One electron on the bare nuclei of phenol

The 13 nuclei of C₆H₆O are fixed by this idealized Z-matrix, in bohr and degrees:
O1
C2 O1 2.6
C3 C2 2.65 O1 121
C4 C3 2.65 C2 119 O1 180
C5 C4 2.65 C3 120 C2 0
C6 C5 2.65 C4 120 C3 0
C7 C6 2.65 C5 120 C4 0
H8 O1 1.85 C2 108 C3 0
H9 C3 2.05 C2 121 O1 0
H10 C4 2.05 C3 120 C2 180
H11 C5 2.05 C4 120 C3 180
H12 C6 2.05 C5 120 C4 180
H13 C7 2.05 C2 120 O1 0
One nonrelativistic electron in ℝ³ has H = −½Δ − Σ Zᵢ/rᵢ in atomic units. We enclose the deepest levels of this ion, C₆H₆O⁴⁹⁺.

Bounds are rounded outwards (lower ones down, upper ones up). Percentages come from the printed numbers.

Near a nucleus Z, the other 12 attract by Φ + U₁ + U₂ + …, where the multipole Uₗ has the angular mean square (Mₗrˡ)²/(2l+1), so M₁ is the field. Its 1s level should be near e = −Z²/2 − Φ. Distances are shown rounded, but all sums use them unrounded.
O1: Φ = 6/2.6 + 6/4.57 + 6/6.96 + 6/7.86 + 6/6.89 + 6/4.45 + 1/1.85 + 1/5.07 + 1/8.64 + 1/9.91 + 1/8.53 + 1/4.86 ≈ 8.742, so e ≈ −40.742. The fields, 0.89 from C2, 0.30 from C7, 0.29 from H8, 0.29 from C3 and 8 more, combine to M₁ = 1.74; M₂ = 0.452 and M₃ = 0.191.
C2: Φ = 8/2.6 + 6/2.65 + 6/4.57 + 6/5.26 + 6/4.54 + 6/2.61 + 1/3.63 + 1/4.10 + 1/6.43 + 1/7.31 + 1/6.40 + 1/4.05 ≈ 12.630, so e ≈ −30.630. The fields, 1.2 from O1, 0.88 from C7, 0.85 from C3, 0.29 from C6 and 8 more, combine to M₁ = 0.378; M₂ = 0.694 and M₃ = 0.332.
C3: Φ = 8/4.57 + 2×6/2.65 + 2×6/4.59 + 6/5.3 + 1/4.57 + 1/2.05 + 1/4.08 + 1/6.45 + 1/7.35 + 1/6.44 ≈ 11.424, so e ≈ −29.424. The fields, 0.85 from C2, 0.85 from C4, 0.38 from O1, 0.28 from C5 and 8 more, combine to M₁ = 1.44; M₂ = 0.549 and M₃ = 0.240.
C4: Φ = 8/6.96 + 6/4.57 + 2×6/2.65 + 6/4.59 + 6/5.3 + 1/7.20 + 2×1/4.08 + 1/2.05 + 1/6.45 + 1/7.35 ≈ 10.838, so e ≈ −28.838. The fields, 0.85 from C3, 0.85 from C5, 0.29 from C2, 0.28 from C6 and 8 more, combine to M₁ = 1.51; M₂ = 0.506 and M₃ = 0.242.
C5: Φ = 8/7.86 + 6/5.26 + 2×6/4.59 + 2×6/2.65 + 1/8.64 + 2×1/6.45 + 2×1/4.08 + 1/2.05 ≈ 10.705, so e ≈ −28.705. The fields, 0.85 from C4, 0.85 from C6, 0.28 from C3, 0.28 from C7 and 8 more, combine to M₁ = 1.52; M₂ = 0.500 and M₃ = 0.239.
C6: Φ = 8/6.89 + 6/4.54 + 6/5.3 + 6/4.59 + 2×6/2.65 + 1/8.17 + 1/7.35 + 1/6.45 + 1/4.08 + 1/2.05 + 1/4.09 ≈ 10.840, so e ≈ −28.840. The fields, 0.85 from C5, 0.85 from C7, 0.29 from C2, 0.28 from C4 and 8 more, combine to M₁ = 1.52; M₂ = 0.507 and M₃ = 0.242.
C7: Φ = 8/4.45 + 6/2.61 + 2×6/4.59 + 6/5.3 + 6/2.65 + 1/5.98 + 2×1/6.45 + 1/7.35 + 1/4.08 + 1/2.05 ≈ 11.452, so e ≈ −29.452. The fields, 0.88 from C2, 0.85 from C6, 0.40 from O1, 0.28 from C3 and 8 more, combine to M₁ = 1.46; M₂ = 0.561 and M₃ = 0.246.

Cutting space into disjoint balls and their exterior, with Neumann conditions, lowers every level. For a nucleus alone in a ball of radius d, the slopes of hydrogen's regular s and p solutions at Zd give floors, in units of Z²: O (d = 1) has its first two levels above −0.501×64 and −0.159×64; C (d = 0.9) has its first two levels above −0.504×36 and −0.183×36; H (d = 0.6) has no level under −2.557. In C2's ball the others attract by at most Σ Z/(distance − 0.9) ≈ 8/1.7 + 6/1.75 + 6/3.67 + 6/4.36 + 6/3.64 + 6/1.71 + 1/2.73 + 1/3.20 + 1/5.53 + 1/6.41 + 1/5.50 + 1/3.15, which rounds up to 17.9. The exterior's potential is harmonic, so it is lowest on some ball's surface. For each ball, here are that attraction, the floors under its first two levels, and the floor under the potential on its surface.
ball | others | first | second | surface
O1 | 12.2 | −44.3 | −22.4 | −20.2
C2 | 17.9 | −36.1 | −24.5 | −24.6
C3, C7 | 15.7 | −33.9 | −22.3 | −22.4
C4, C6 | 14.8 | −33.0 | −21.4 | −21.5
C5 | 14.7 | −32.9 | −21.3 | −21.4
H8 (the worst H) | 14.3 | −16.9 | – | −16.0
So at most 7 levels lie under ρ = −24.6, set by C2's surface, and the ground energy is at least −44.3, against −1250 for the united atom.

With that count, Temple's lower bound lies about σ²/(−24.6 − e) under the energy of a trial function with variance σ². A plain 1s has σ² ≈ M₁²/Z² + 9M₂²/2Z⁴ + 45M₃²/Z⁶. The factor 1 + Σ Uₗ(1/(lZ²) + r/((l+1)Z)), over l ≤ L, cancels those multipoles and gains about 9M₁²/4Z⁴ + 15M₂²/2Z⁶ + 525M₃²/8Z⁸.
O1: σ² ≈ 1.74²/64 + 0.452²/910 + 0.191²/5825 ≈ 0.048, and with every remainder bounded it is at most 0.048, costing 0.048/16.1 = 0.0030. Polarizing gains 0.0017 + 5.8×10⁻⁶ + 1.4×10⁻⁷, and leaves σ² ≤ 0.00033, 3.1×10⁻⁵, 2.3×10⁻⁵ for L = 1, 2, 3.
C2: σ² ≈ 0.378²/36 + 0.694²/288 + 0.332²/1037 ≈ 0.0057, and with every remainder bounded it is at most 0.0059, costing 0.0059/6.03 = 0.00098. Polarizing gains 0.00025 + 7.7×10⁻⁵ + 4.3×10⁻⁶, and leaves σ² ≤ 0.0019, 0.00013, 1.1×10⁻⁵ for L = 1, 2, 3.
C3: σ² ≈ 1.44²/36 + 0.549²/288 + 0.240²/1037 ≈ 0.059, and with every remainder bounded it is at most 0.059, costing 0.059/4.82 = 0.012. Polarizing gains 0.0036 + 4.8×10⁻⁵ + 2.3×10⁻⁶, and leaves σ² ≤ 0.0014, 0.00020, 0.00012 for L = 1, 2, 3.
C4: σ² ≈ 1.51²/36 + 0.506²/288 + 0.242²/1037 ≈ 0.064, and with every remainder bounded it is at most 0.066, costing 0.066/4.24 = 0.016. Polarizing gains 0.0040 + 4.1×10⁻⁵ + 2.3×10⁻⁶, and leaves σ² ≤ 0.0013, 0.00022, 0.00015 for L = 1, 2, 3.
C5: σ² ≈ 1.52²/36 + 0.500²/288 + 0.239²/1037 ≈ 0.065, and with every remainder bounded it is at most 0.066, costing 0.066/4.11 = 0.016. Polarizing gains 0.0040 + 4.0×10⁻⁵ + 2.2×10⁻⁶, and leaves σ² ≤ 0.0013, 0.00022, 0.00015 for L = 1, 2, 3.
C6: σ² ≈ 1.52²/36 + 0.507²/288 + 0.242²/1037 ≈ 0.065, and with every remainder bounded it is at most 0.066, costing 0.066/4.24 = 0.016. Polarizing gains 0.0040 + 4.1×10⁻⁵ + 2.3×10⁻⁶, and leaves σ² ≤ 0.0013, 0.00022, 0.00015 for L = 1, 2, 3.
C7: σ² ≈ 1.46²/36 + 0.561²/288 + 0.246²/1037 ≈ 0.060, and with every remainder bounded it is at most 0.061, costing 0.061/4.85 = 0.013. Polarizing gains 0.0037 + 5.1×10⁻⁵ + 2.4×10⁻⁶, and leaves σ² ≤ 0.0015, 0.00021, 0.00013 for L = 1, 2, 3.

Lehmann's method treats the 7 functions together: if (H−λ)(H−ρ) is negative on the span of m of them, m levels lie between λ and ρ. Terms between sites are bounded by Cauchy–Schwarz. This and Ritz's upper bounds take 1.1 s of interval arithmetic. The table has each level's enclosure without polarization, its widths before rounding as L grows, and the best enclosure.
level | near | L=0 | widths at L=1, 2, 3 | best | width/Φ
1 | O1 | [−40.7445, −40.7415] | 2×10⁻⁵, 2×10⁻⁶, 1×10⁻⁶ | [−40.743197, −40.743194] | 3×10⁻⁵%
2 | C2 | [−30.63104, −30.63005] | 0.0003, 2×10⁻⁵, 3×10⁻⁶ | [−30.630388, −30.630384] | 3×10⁻⁵%
3 | C7 | [−29.465, −29.451] | 0.0003, 4×10⁻⁵, 3×10⁻⁵ | [−29.45552, −29.45548] | 0.0003%
4 | C3 | [−29.437, −29.423] | 0.0003, 4×10⁻⁵, 2×10⁻⁵ | [−29.42751, −29.42748] | 0.0003%
5 | C6 | [−28.856, −28.840] | 0.0003, 5×10⁻⁵, 4×10⁻⁵ | [−28.84448, −28.84444] | 0.0004%
6 | C4 | [−28.854, −28.838] | 0.0003, 5×10⁻⁵, 4×10⁻⁵ | [−28.84242, −28.84237] | 0.0005%
7 | C5 | [−28.721, −28.704] | 0.0003, 6×10⁻⁵, 4×10⁻⁵ | [−28.70903, −28.70898] | 0.0005%

The C levels spread over at least 1.92, from C2 up to C5. To more digits C6's e is in [−28.8403909, −28.8403908], so level 5 lies between 0.00404 and 0.00409 below it. The balls' −44.3 was 8.7% too low.